A characteristic polynomial for Rydberg atoms with blockade on two triangles that share a side

The bonds ⟨ij⟩ are 1–2, 1–3, 2–3, 2–4, 3–4. Each atom is 0 or 1 (excited, at energy δ), and bonded atoms are never both excited. Each allowed flip has amplitude −g. Enclose the lowest eigenvalue E₀ for
  (a) g = 3; δ = −2
  (b) g = 1; δ = −6

Bounds are rounded outwards (lower ones down, upper ones up). Percentages come from the rounded numbers as printed.

(a) No off-diagonal element is positive, so by Perron–Frobenius some ground state is nonnegative and has every symmetry. Up to the site permutations (1 4) and (2 3), the amplitudes (with their weights) are ψ₁ on 0000 (1), ψ₂ on 1000 (2), ψ₃ on 0100 (2), ψ₄ on 1001 (1). The weight w counts the configurations that share an amplitude. H is symmetric for the squared norm Σ wψ², and ⟨H⟩ = Σ wψ(Hψ)/Σ wψ². On the amplitudes, H acts as
  (Hψ)₁ = −6ψ₂ − 6ψ₃
  (Hψ)₂ = −3ψ₁ − 2ψ₂ − 3ψ₄
  (Hψ)₃ = −3ψ₁ − 2ψ₃
  (Hψ)₄ = −6ψ₂ − 4ψ₄
The sums of the principal minors, size by size, are −2 − 2 − 4 = −8; −18 − 18 + 4 − 10 + 8 = −34; 72 + 72 + 72 + 20 = 236; 36. So q(x) = det(x − H) = x⁴ + 8x³ − 34x² − 236x + 36.

Expand about a whole number just below the spectrum: q(−9 + u) = u⁴ − 28u³ + 236u² − 596u + 135. The roots u are real because H is Hermitian, and positive because the signs alternate. With cₖ the coefficient of uᵏ, Σ 1/u = −c₁/c₀ and Σ 1/u² = (c₁² − 2c₀c₂)/c₀², and each sum exceeds the term of the lowest root. Σ 1/u = 596/135 gives E₀ ≥ −8.7735 (Newton's step), and Σ 1/u² = (596² − 2·135·236)/135² gives E₀ ≥ −9 + 135/√291496 ≥ −8.7500. The quotient of the sums is a weighted mean of the roots, so E₀ ≤ −9 + 596·135/291496 ≤ −8.7239. The trial state ψ = (7, 7, 3, 9) has Hψ = (−60, −62, −27, −78) and ⟨H⟩ = (−420 − 868 − 162 − 702)/(49 + 98 + 18 + 81) = −1076/123 ≤ −8.7479.

Hence −8.7500 ≤ E₀ ≤ −8.7479, a gap of 0.044% of the trial energy's depth below the best unsymmetrized configuration (at −4). Numerically (uncertified) E₀ ≈ −8.74934, so the upper bound has 69% of the slack.

(b) Now
  (Hψ)₁ = −2ψ₂ − 2ψ₃
  (Hψ)₂ = −ψ₁ − 6ψ₂ − ψ₄
  (Hψ)₃ = −ψ₁ − 6ψ₃
  (Hψ)₄ = −2ψ₂ − 12ψ₄
The minors add to −6 − 6 − 12 = −24; −2 − 2 + 36 + 70 + 72 = 174; 24 + 24 + 24 − 420 = −348; −284. So q(x) = x⁴ + 24x³ + 174x² + 348x − 284.

Now q(−13 + u) = u⁴ − 28u³ + 252u² − 796u + 431. Σ 1/u = 796/431 gives E₀ ≥ −12.4586, and Σ 1/u² = (796² − 2·431·252)/431² gives E₀ ≥ −13 + 431/√416392 ≥ −12.3321. Their quotient gives E₀ ≤ −13 + 796·431/416392 ≤ −12.1760. The trial state ψ = (0, 1, 0, 6) has Hψ = (−2, −12, 0, −74) and ⟨H⟩ = (−24 − 444)/(2 + 36) = −234/19 ≤ −12.3157.

Hence −12.3321 ≤ E₀ ≤ −12.3157, a gap of 5.2% of the trial energy's depth below the best unsymmetrized configuration (at −12). Numerically E₀ ≈ −12.3248, so the upper bound has 55% of the slack.